Temple and Schur bounds for V₄ as a cubane

Sites 1, 3, 4 are V⁴⁺ (s = 1/2); site 2 is V³⁺ (s = 1). H = Σ J Sᵢ·Sⱼ over 6 bonds (model values, cm⁻¹):
J = 70 on 2–4
J = 60 on 1–2, 2–3
J = 20 on 1–4, 3–4
J = 18 on 1–3
Bound E(S), the lowest energy of total spin S, and find the ground state's spin.

Bounds are rounded outwards (lower ones down, upper ones up), and the squared elements w and the terms of Schur's sum are rounded up. Errors and differences come from the printed numbers.

With S(…) summing spins, H is H₀ = 18 S₁·S₃ + 20 S(1,3)·S₄ + 60 S(1,3,4)·S₂ plus V = 10 S₂·S₄. If S(1,3) and S(1,3,4) have spins a and b, H₀ has Kambe's levels ε = −a(a+1) − 20 b(b+1) + 30 S(S+1) − 81. Also 10 S₂·S₄ ≥ −10×(1/2)×(1 + 1) = −10.

By Weyl, a sector's nth level is at least its nth ε − 10; ρ is this bound for n = 2. Its first Kambe state has ⟨H⟩ = η ≥ E, where each bond of V adds J × projection factors × the dot product of the groups it joins. V's squared elements w to other states follow from 6j symbols, and only nonzero ones are listed. Temple gives E ≥ η − Σw/(ρ − η) if η < ρ. The Schur complement gives E ≥ L if L < ρ and Σ w/(ε − 10 − L) ≤ η − L.

S = 1/2, 3 multiplets: (a, b) = (1, 3/2) at ε = −135.5, (1, 1/2) at −75.5, (0, 1/2) at −73.5.
  η = −135.5 + 10×(1/3)×(−5/2) = −863/6, between −143.83334 and −143.83333, and ρ = −85.5.
  To (1, 1/2) at −75.5: w = 10²×2/9 < 22.223
  Temple: E ≥ −143.83334 − 22.223/58.33333 ≥ −144.215.
  Schur: L = −144.212 works, as 22.223/58.712 ≤ 0.37851 ≤ 0.37866.

S = 3/2, 3 multiplets: (a, b) = (1, 3/2) at ε = −45.5, (1, 1/2) at 14.5, (0, 1/2) at 16.5.
  η = −45.5 + 10×(1/3)×(−1) = −293/6, between −48.8334 and −48.8333, and ρ = 4.5.
  To (1, 1/2) at 14.5: w = 10²×5/9 < 55.56
  Temple: E ≥ −48.8334 − 55.56/53.3333 ≥ −49.876.
  Schur: L = −49.856 works, as 55.56/54.356 ≤ 1.0222 ≤ 1.0226.

Diagonalization certifies −144.14209 ≤ E(1/2) ≤ −144.14208. Errors from that upper end, relative to η − E ≈ −143.83333 + 144.14208 = 0.30875, with Schur and Ritz keeping the lowest Kambe states exactly:
  Weyl: ≥ −145.5 (440%)
  Temple: ≥ −144.215 (24%)
  1 state: ≥ −144.212 (23%), ≤ −143.83333 (100%)
  2 states: ≥ −144.14209 (<0.01%), ≤ −144.14208 (<0.01%)
Second-order perturbation theory, −143.83333 − 22.223/60 ≈ −144.204, is too low by 20% of η − E.

For other spins Weyl gives E(5/2) ≥ 94.5 from (1, 3/2). So S = 1/2 is lowest, by between −49.856 + 144.14208 = 94.28608 and −48.8333 + 144.14209 = 95.30879 cm⁻¹.